Closed-form bounds for a C₂₃H₁₇ radical with four hexagons in the Hubbard model

The molecule is C₂₃H₁₇, with the SMILES [CH](c1ccccc1)c1cccc2cc(-c3ccccc3)ccc12. Its 23 carbons, numbered in that order, have one π orbital each, and the 26 bonds are 1–2–…–7, 8–9–…–20, 21–22–23, 1–8, 2–7, 8–23, 12–23, 14–21 and 15–20. The Hamiltonian is H = −t Σ hᵢⱼ + U Σ nᵢ↑nᵢ↓, where hᵢⱼ = Σσ (c†ᵢσ cⱼσ + h.c.) hops along a bond. Here t = 1 and U = 4, so energies are in units of t.

We bracket E₀, the lowest energy of this finite lattice model with 23 π electrons, from the bond graph and its spectrum. Working figures are rounded, while bounds come from interval arithmetic.

Bounds are rounded outwards (lower ones down, upper ones up), and working figures to the nearest. Gaps and percentages come from the printed bounds, and a percentage after “at least” is rounded down.

The graph is bipartite, with the 12 atoms 1, 3, 5, 7, 9, 11, 13, 15, 17, 19, 21 and 23 on one sublattice and 11 on the other, so by Lieb's theorem the ground state has spin 1/2. Its adjacency matrix A has one zero eigenvalue, and the others are ±x, where y = x² solves y¹¹ − 26y¹⁰ + 290y⁹ − … − 428 = 0. So x = 2.4286, 2.1932, 2.0649, 1.7034, 1.4664, 1.2680, 1.1280, 1 (twice), 0.8364 and 0.6295. Dropping the repulsion gives E₀ ≥ −2Σx ≥ −31.437.

Langer and Mattis's bound splits H − 23 by spin, into two copies of Tσ + Σsᵢ(nᵢσ − ½), where Tσ is one spin's hopping and sᵢ = 2nᵢ,−σ − 1 = ±1 is conserved. With s the diagonal matrix of those signs, each is at least −½tr√(A² + 1 − (As + sA)). Changing sign on one sublattice reverses only the last term, so by concavity it can be dropped:
E₀ ≥ 23 − tr√(A² + 1) ≈ 23 − 2(2.6264 + 2.4104 + 2.2943 + 1.9752 + 1.7749 + 1.6149 + 1.5074 + 2×1.4142 + 1.3037 + 1.1816) − 1 = −17.0344, and the certified bound is E₀ ≥ −17.035.

Counting closed walks avoids the eigenvalues. From tr A² = 52, Jensen's inequality gives E₀ ≥ 23 − 23√(52/23 + 1) ≥ −18.534. The graph has 26 bonds, 35 two-bond paths, 47 three-bond paths, six three-armed stars and four 6-cycles, so tr A⁴ = 2×26 + 4×35 = 192 and tr A⁶ = 2×26 + 12×35 + 6×47 + 12×6 + 12×4 = 874. The Gauss rule with these moments of y = x² has nodes at the roots of 856y² − 5059y + 4292, 1.02677 and 4.88327, with weights 15.63991 and 7.36009. It can only overestimate √(y + 1), whose fourth derivative is negative, so E₀ ≥ −17.118, which recovers 94% of the 1.499 that Jensen lost.

For upper bounds, let the two spins fill the negative levels of −A with opposite staggered potentials ±Δ. At Δ = 1.5, with ω = √(x² + Δ²), each eigenvalue ±x contributes −x²/ω to the hopping energy and Δ/ω to the total staggered moment.

x | eigenvalues | ω | x²/ω | Δ/ω
2.4286 | 2 | 2.8545 | 2.0662 | 0.5255
2.1932 | 2 | 2.6571 | 1.8103 | 0.5645
2.0649 | 2 | 2.5522 | 1.6706 | 0.5877
1.7034 | 2 | 2.2697 | 1.2784 | 0.6609
1.4664 | 2 | 2.0977 | 1.0251 | 0.7151
1.2680 | 2 | 1.9641 | 0.8186 | 0.7637
1.1280 | 2 | 1.8768 | 0.6780 | 0.7992
1.0000 | 4 | 1.8028 | 0.5547 | 0.8320
0.8364 | 2 | 1.7174 | 0.4073 | 0.8734
0.6295 | 2 | 1.6267 | 0.2436 | 0.9221
0.0000 | 1 | 1.5000 | 0.0000 | 1.0000

The hopping energy is −22.2150, and the moment per atom is m = 0.74575. Each atom's double occupancy is (1 − mᵢ²)/4, and uneven moments only lower the total, so this spin-density wave's repulsion is at most 23(1 − m²) ≈ 10.2087, and E₀ ≤ −12.006. A self-consistent unrestricted determinant reaches −12.035, with |n↑ − n↓| = 0.78 (1), 0.77 (3, 7, 9, 11, 13), 0.76 (4, 5, 6, 10, 16, 17, 18, 19, 20, 21, 22), 0.68 (8, 14, 15, 23) and 0.67 (2, 12) on the atoms in brackets.

A product of singlets puts the six-electron ground state on the hexagons {2, 3, 4, 5, 6, 7}, {8, 9, 10, 11, 12, 23} and {15, 16, 17, 18, 19, 20} (at most −3.6687 each) and the two-electron one on 13–14 and 21–22 (2 − √8 = −0.8284 each), and leaves one electron on atom 1. The other six bonds average to zero, so E₀ ≤ −12.662.

With the product of singlets, −17.035 ≤ E₀ ≤ −12.662, a gap of 35% of that state's binding energy from separate atoms. A matrix-product state of bond dimension 200 reaches −14.730, so at least 47% of that gap is on the upper side. Redoing the closed-form constructions at other U gives:

U | E₀ ≥ | ≤ spin-density wave | ≤ product of singlets | gap to the best of these
0.5 | −28.829 | −28.567 | −25.356 | 0.92%
1 | −26.496 | −25.703 | −22.926 | 3.1%
2 | −22.579 | −20.036 | −18.700 | 13%
8 | −10.995 | −6.360 | −7.088 | 55%
16 | −6.170 | −3.231 | −3.673 | 68%